Temple's inequality by Wick ordering in two dimensions

(a) A particle in two dimensions has H = −∇² + V with V = 2x²y² + 2y⁴ + 4x² (ħ²/2m = 1). E₀ is its lowest energy. Enclose E₀ from the mean and variance of H in a Gaussian.
(b) As in (a), with V = 2x²y² + 2y⁴ + 4x² + y².
(c) As in (a), with V = 2x²y² + 2y⁴ + 4x² + 4y².

Bounds are rounded outwards (lower ones down, upper ones up), and energy variances are rounded up. Gaps and percentages come from the rounded numbers as printed.

(a) The ground state is unchanged by every reversal of coordinates that keeps V; let E₁ be the next such level. With V₀ = 4x² + 4y²,
  V − V₀ = 2(y² − 1)² + 2x²y² − 2
V₀'s first such excited state is the one that grows as x² times its Gaussian, at 2 + 2 + 4 + 4 = 12, so E₁ ≥ 12 − 2 = 10 = ρ. If E₁ ≥ ρ, then (H − E₀)(H − ρ) ≥ 0, so a state of mean energy η < ρ and variance σ² gives Temple's bounds η − σ²/(ρ − η) ≤ E₀ ≤ η.

If a Gaussian φ² gives x the variance α, the Wick powers :x²: = x² − α, :x³: = x³ − 3αx and :x⁴: = x⁴ − 6αx² + 3α² are orthogonal, with ⟨(:xⁿ:)²⟩ = n!αⁿ. Mixed powers are their products. In them, the constant term of Hφ/φ is η and the rest gives σ².

Take φ = e^(−x² − y²), with variances (1/4, 1/4). Then
  Hφ/φ = 2x²y² + 2y⁴ − 4y² + 4
    = 2:x²y²: + 2:y⁴: + (1/2):x²: − (1/2):y²: + 7/2
  σ² = 2²(1/64) + 2²(3/32) + (1/2)²(1/8) + (1/2)²(1/8) ≤ 0.5
with 75% of that from :y⁴:. So η = 7/2 and E₀ ≥ 7/2 − 0.5/(10 − 7/2) = 89/26 > 3.423.

So 3.423 ≤ E₀ ≤ 3.500, a gap of 2.2% of the zero-point energy. Numerically (uncertified) E₀ ≈ 3.4681. On the same scale the lower bound misses it by 1.3%, and the upper by 0.92%.

(b) With V₀ = 4x² + 4y²,
  V − V₀ = 2(y² − 3/4)² + 2x²y² − 9/8
V₀'s first such excited state is the one that grows as x² times its Gaussian, at 2 + 2 + 4 + 4 = 12, so E₁ ≥ 12 − 9/8 = 87/8 = ρ.

Take φ = e^(−x² − y²), with variances (1/4, 1/4). Then
  Hφ/φ = 2x²y² + 2y⁴ − 3y² + 4
    = 2:x²y²: + 2:y⁴: + (1/2):x²: + (1/2):y²: + 15/4
  σ² = 2²(1/64) + 2²(3/32) + (1/2)²(1/8) + (1/2)²(1/8) ≤ 0.5
with 75% of that from :y⁴:. So η = 15/4 and E₀ ≥ 15/4 − 0.5/(87/8 − 15/4) = 839/228 > 3.679.

Take φ = e^(−x² − 9y²/8), with variances (1/4, 2/9). Then
  Hφ/φ = 2x²y² + 2y⁴ − 65y²/16 + 17/4
    = 2:x²y²: + 2:y⁴: + (4/9):x²: − (43/48):y²: + 811/216
  σ² = 2²(1/81) + 2²(128/2187) + (4/9)²(1/8) + (43/48)²(8/81) ≤ 0.388
with 60% of that from :y⁴:. So η = 811/216 and E₀ ≥ 811/216 − 0.388/(87/8 − 811/216) > 3.700.

So 3.700 ≤ E₀ ≤ 3.750, a gap of 1.3% of the zero-point energy. Numerically (uncertified) E₀ ≈ 3.7269. On the same scale the lower bounds 3.679 and 3.700 miss it by 1.3% and 0.72%, and the upper bounds 3.750 and 3.755 by 0.62% and 0.75%.

(c) With V₀ = 4x² + 4y²,
  V − V₀ = 2y⁴ + 2x²y²
V₀'s first such excited state is the one that grows as x² times its Gaussian, at 2 + 2 + 4 + 4 = 12, so E₁ ≥ 12 = ρ.

Take φ = e^(−x² − 3y²/2), with variances (1/4, 1/6). Then
  Hφ/φ = 2x²y² + 2y⁴ − 5y² + 5
    = 2:x²y²: + 2:y⁴: + (1/3):x²: − (5/2):y²: + 53/12
  σ² = 2²(1/144) + 2²(1/54) + (1/3)²(1/8) + (5/2)²(1/18) ≤ 0.463
with 75% of that from :y²:. So η = 53/12 and E₀ ≥ 53/12 − 0.463/(12 − 53/12) > 4.3556.

Take φ = e^(−x² − 4y²/3), with variances (1/4, 3/16). Then
  Hφ/φ = 2x²y² + 2y⁴ − 28y²/9 + 14/3
    = 2:x²y²: + 2:y⁴: + (3/8):x²: − (13/36):y²: + 1685/384
  σ² = 2²(9/1024) + 2²(243/8192) + (3/8)²(1/8) + (13/36)²(9/128) ≤ 0.181
with 66% of that from :y⁴:. So η = 1685/384 and E₀ ≥ 1685/384 − 0.181/(12 − 1685/384) > 4.3642.

So 4.3642 ≤ E₀ ≤ 4.3881, a gap of 0.55% of the zero-point energy. Numerically (uncertified) E₀ ≈ 4.37827. On the same scale the lower bounds 4.3556 and 4.3642 miss it by 0.52% and 0.32%, and the upper bounds 4.4167 and 4.3881 by 0.88% and 0.22%.